Conserved strings in a compass model on two triangles that share a side

Each site has a spin ½ with Pauli matrices X, Y, Z, and a string is a product of these. Find the lowest eigenvalue E₀, and the next, of
  (a) H = −3X₁X₂ − 3Z₁Z₃ − 2Y₂Y₃ − 3Z₂Z₄ − 3X₃X₄
  (b) H = −3X₁X₂ − 3Z₁Z₃ − 4Y₂Y₃ − 3Z₂Z₄ − 3X₃X₄
  (c) H = Y₁Y₂ + 3Z₁Z₃ + X₂X₃ + 3Z₂Z₄ + 3Y₃Y₄

Lower bounds are rounded down. Percentages come from the rounded numbers as printed.

(a) A sum Σ aP of mutually anticommuting strings squares to Σ a², so it is at least −√(Σ a²). Splitting the terms into such groups,
  −3X₁X₂ − 3Z₁Z₃ ≥ −√(9 + 9) = −3√2
  −2Y₂Y₃ − 3X₃X₄ − 3Z₂Z₄ ≥ −√(4 + 9 + 9) = −√22
and E₀ ≥ −3√2 − √22 ≥ −8.9331.

The independent strings q₁ = X₁X₂X₃X₄ and q₂ = Z₁Z₂Z₃Z₄ commute with each other and with every term, so each can be set to ±1. Since X₃X₄ = q₁·X₁X₂, Z₂Z₄ = q₂·Z₁Z₃,
  H = (−3 − 3q₁)X₁X₂ + (−3 − 3q₂)Z₁Z₃ − 2Y₂Y₃.
Here X₁X₂, Z₁Z₃ and Y₂Y₃ anticommute. In a sector their sum is traceless, and gives a square root with either sign.

Each row is a sector. Its lowest level is the constant, if any, minus the length of each vector of coefficients.
q₁ q₂ | coefficients of X₁X₂, Z₁Z₃, Y₂Y₃ | lowest level
+ + | (−6, −6, −2) | −2√19 ≈ −8.718
+ − | (−6, 0, −2) | −2√10 ≈ −6.325
− + | (0, −6, −2) | −2√10 ≈ −6.325
− − | (0, 0, −2) | −2

Each choice of the q's and of the roots' signs holds two states. So E₀ = −2√19 ≈ −8.7178, with two states. The next level is −2√10, and the gap is −2√10 + 2√19 ≈ 2.3932. The first bound was 2.5% too low.

(b) Grouping the terms,
  −3X₁X₂ − 3Z₁Z₃ ≥ −√(9 + 9) = −3√2
  −4Y₂Y₃ − 3X₃X₄ − 3Z₂Z₄ ≥ −√(16 + 9 + 9) = −√34
and E₀ ≥ −3√2 − √34 ≥ −10.0736.

As before,
  H = (−3 − 3q₁)X₁X₂ + (−3 − 3q₂)Z₁Z₃ − 4Y₂Y₃.

q₁ q₂ | coefficients of X₁X₂, Z₁Z₃, Y₂Y₃ | lowest level
+ + | (−6, −6, −4) | −2√22 ≈ −9.381
+ − | (−6, 0, −4) | −2√13 ≈ −7.211
− + | (0, −6, −4) | −2√13 ≈ −7.211
− − | (0, 0, −4) | −4

Each choice of the q's and of the roots' signs holds two states. So E₀ = −2√22 ≈ −9.3808, with two states. The next level is −2√13, and the gap is −2√13 + 2√22 ≈ 2.1697. The first bound was 7.4% too low.

(c) Grouping the terms,
  Y₁Y₂ + 3Z₁Z₃ ≥ −√(1 + 9) = −√10
  X₂X₃ + 3Z₂Z₄ + 3Y₃Y₄ ≥ −√(1 + 9 + 9) = −√19
and E₀ ≥ −√10 − √19 ≥ −7.5212.

The independent strings q₁ = Z₁Z₂Z₃Z₄ and q₂ = Y₁Y₂Y₃Y₄ commute with each other and with every term, so each can be set to ±1. Since Y₃Y₄ = q₂·Y₁Y₂, Z₂Z₄ = q₁·Z₁Z₃,
  H = (1 + 3q₂)Y₁Y₂ + (3 + 3q₁)Z₁Z₃ + X₂X₃.
Here Y₁Y₂, Z₁Z₃ and X₂X₃ anticommute. In a sector their sum is traceless, and gives a square root with either sign.

q₁ q₂ | coefficients of Y₁Y₂, Z₁Z₃, X₂X₃ | lowest level
+ + | (4, 6, 1) | −√53 ≈ −7.280
+ − | (−2, 6, 1) | −√41 ≈ −6.403
− + | (4, 0, 1) | −√17 ≈ −4.123
− − | (−2, 0, 1) | −√5 ≈ −2.236

Each choice of the q's and of the roots' signs holds two states. So E₀ = −√53 ≈ −7.2801, with two states. The next level is −√41, and the gap is −√41 + √53 ≈ 0.8770. The first bound was 3.3% too low.